Weighted clusters for the spin-1/2 Heisenberg model in a field on the line graph of the PtS net, J = (1, 1, 1, 1, 1), h = 3

Spins 1/2 sit on the infinite line graph of the PtS net (a site on each of its bonds, with two sites joined if those bonds meet). Its 3D cell has eight sites (A1 to A8), and A4(0,1,0) is A4 shifted by (0,1,0) cells. Each cell's 24 bonds form five symmetry classes:
class 1, J₁ = 1: A1–A2, A3–A4, A5–A8, A6–A7 (making dimers)
class 2, J₂ = 1: A1–A4(0,1,0), A2–A3(0,1,0), A5–A6, A7–A8 (making dimers)
class 3, J₃ = 1: A1–A3(0,1,0), A2–A4(0,1,0), A5–A7, A6–A8 (making dimers)
class 4, J₄ = 1: A1–A6(1,0,1), A1–A8(0,0,1), A2–A5, A2–A7(1,0,0), A3–A6(1,0,1), A3–A8(0,0,1), A4–A5, A4–A7(1,0,0) (making squares)
class 5, J₅ = 1: A1–A3, A2–A4, A5–A7(1,0,0), A6–A8(−1,0,0) (making dimers)
H = Σ J Sᵢ·Sⱼ − h Σ Sᶻᵢ counts each bond once, with h = 3 and ħ = 1. Bound the ground-state energy per site, e.

Bounds are rounded outwards (lower ones down, upper ones up), and a tiny safety margin can shift even round values. Gaps and percentages come from the printed numbers.

Let c₁, c₂, c₃, c₄, c₅ be the means of ⟨S·S⟩ over each class and m that of ⟨Sᶻ⟩ over the sites. Then e = 0.5 c₁ + 0.5 c₂ + 0.5 c₃ + c₄ + 0.5 c₅ − 3m. Let each bond take the field 0.5 |J| from each end. One bond splits by its total Sᶻ, with levels −0.75, 0.25, −0.25, 0.75. Term by term, e ≥ −3 × 0.75 = −2.2500.

Any state bounds e from above. These repeat a unit along the given cell vectors, perhaps with commuting or disjoint gates on top, so that interval arithmetic can evaluate them on the infinite lattice.
optimized unit | repeated by | e ≤
eight unentangled spins | (1,0,0) (0,1,0) (0,0,1) | −0.8125 + 10⁻⁶
eight spins with 24 commuting gates exp(−iθSᶻSᶻ), one a bond, in local axes | (1,0,0) (0,1,0) (0,0,1) | −0.8798
one 16-site cluster | (1,1,0) (1,0,−1) (1,−1,0) | −0.8896
one 16-site cluster joined by three 4-site gates | (1,1,0) (1,0,−1) (1,−1,0) | −0.9031

For Anderson's cluster bound, spread one cell's total couplings, 4 for c₁, 4 for c₂, 4 for c₃, 8 for c₄, 4 for c₅ and −24 for m, over the matching terms in a cluster, to make an operator W. Averaged over its symmetry copies, ⟨W⟩ = 8e in the ground state, so e ≥ λ/8 for its lowest eigenvalue λ. The weights can be tuned, and other terms added with weights that cancel over equivalent places, since neither changes that average. These are five of 38 clusters tried with tuned weights, each the best trade-off of bound and simplicity in its size range, except IV, picked as a weaker contrast:
I, A1 with its six neighbours: A1, A2, A3(0,1,0), A4(0,1,0), A3, A8(0,0,1), A6(1,0,1)
II, A1 with its six neighbours and two further sites: A1, A2, A3(0,1,0), A4(0,1,0), A3, A8(0,0,1), A6(1,0,1), A5, A7(1,0,0)
III, a square with its eight neighbours: A1, A2, A4, A3, A5, A7(1,0,0), A8(0,0,1), A6(1,0,1), A1(0,−1,0), A2(0,−1,0), A3(0,1,0), A4(0,1,0)
IV, a tetrahedron with eight of its twelve neighbours: A1, A2, A3(0,1,0), A4(0,1,0), A5, A5(0,1,0), A7(1,0,0), A8(0,0,1), A6(1,0,1), A7(1,1,0), A8(0,1,1), A6(1,1,1)
V, a class-1 bond with its eight neighbours and four further sites: A1, A2, A3(0,1,0), A4(0,1,0), A3, A4, A1(0,−1,0), A2(0,−1,0), A1(0,1,0), A2(0,1,0), A5, A7(1,0,0), A8(0,0,1), A6(1,0,1)

The table has certified lower bounds on e, with the number of free weights in brackets. The gap is from a row's best bound to the best trial state's energy, relative to that energy's magnitude, 0.9031.
cluster | sites | bonds by class | equal weights | tuned weights | added pair terms | added three-site terms | gap | seconds
I | 7 | 2+2+2+4+2 | −1.1965 | −0.9808 (10) | −0.9808 (20) | −0.9808 (39) | 8.6% | 0.5
II | 9 | 2+2+2+6+3 | −1.2166 | −0.9781 (13) | −0.9742 (35) | −0.9688 (126) | 7.3% | 3
III | 12 | 4+4+4+8+4 | −1.1523 | −0.9620 (4) | −0.9620 (8) | −0.9614 (15) | 6.5% | 3
IV | 12 | 2+2+2+8+4 | −1.2958 | −1.0236 (1) | none free | none free | 13% | 2
V | 14 | 5+4+4+8+6 | −1.1658 | −0.9597 (14) | −0.9575 (48) | not run | 6.0% | 20
On V, tuned weights close 78% of the gap from −1.1658 and added pair terms 0.84%. The 9 sites of II beat the 12 of IV by 0.0548.

Number the sites of III from 1 to 12. Each row's terms share its weight evenly.
for | terms | equal weight | mean in a ground state of that W | tuned weight
c₁ | 1–2, 3–4 | 2 | −0.454 | 2.665
c₁ | 9–10, 11–12 | 2 | 0.250 | 1.335
c₂ | 1–12, 2–11, 3–9, 4–10 | 4 | −0.025 | 4
c₃ | 1–11, 2–12, 3–10, 4–9 | 4 | −0.025 | 4
c₄ | 1–7, 1–8, 2–5, 2–6, 3–5, 3–6, 4–7, 4–8 | 8 | −0.025 | 8
c₅ | 1–4, 2–3 | 2 | −0.454 | 2.665
c₅ | 5–6, 7–8 | 2 | 0.250 | 1.335
m | 1, 2, 3, 4 | −8 | 0.020 | −14.051
m | 5, 6, 7, 8 | −8 | 0.490 | −4.974
m | 9, 10, 11, 12 | −8 | 0.490 | −4.975
Equal weights let m be 0.020 on site 1 but 0.490 on the equivalent site 5. Tuning gives these two terms the weights −3.5 and −1.2, and both means become 0.287 in a mixture of the tuned W's lowest states. For total Sᶻ = 0, 1, 2, 3, 4, W's lowest levels are −6.6429, −7.1828, −7.6955, −7.6691, −7.6952, and no other sector goes below the least of them. With these rounded weights, interval Cholesky factorization proves W ≥ −7.6956, so e ≥ −0.9620.

The best lower bound is the table's entry for V with added pair terms, whose certificate isn't printed. So −0.9575 ≤ e ≤ −0.9031, which is 0.0906 to 0.1450 below the unentangled state's −0.8125. Diagonalizing 16 sites with periods (1,1,0) (1,−1,0) (0,0,1) gives an uncertified −0.9375.
uncertified mean | optimum of cluster V | best trial state | difference × coefficient in e
c₁ | −0.0236 | −0.0249 | −0.0007
c₂ | −0.0416 | 0.0076 | 0.0246
c₃ | −0.0416 | −0.0014 | 0.0201
c₄ | −0.0442 | −0.0047 | 0.0395
c₅ | −0.0180 | −0.0135 | 0.0023
m | 0.2836 | 0.2942 | −0.0318
The last column adds up to 0.0540, which differs from cluster V's gap of 0.0544 owing to rounding.

Retuning cluster III, without added terms, at other values of h gives these bounds, beside some of its uncertified means:
h | e ≥ | m
0 | −0.5622 | 0.00
1 | −0.5957 | 0.08
2 | −0.7210 | 0.14
4 | −1.2501 | 0.36
5 | −1.7501 | 0.50
7 | −2.7501 | 0.50
Used as a trial state at another h, the original ground state has energy e + (−m)(h − 3), which can't be below that row's bound. Since e ≤ −0.9031, h = 4 gives m ≤ (−1.2501 + 0.9031)/(−1) ≤ 0.347 and h = 2 gives m ≥ (−0.7210 + 0.9031)/1 ≥ 0.182.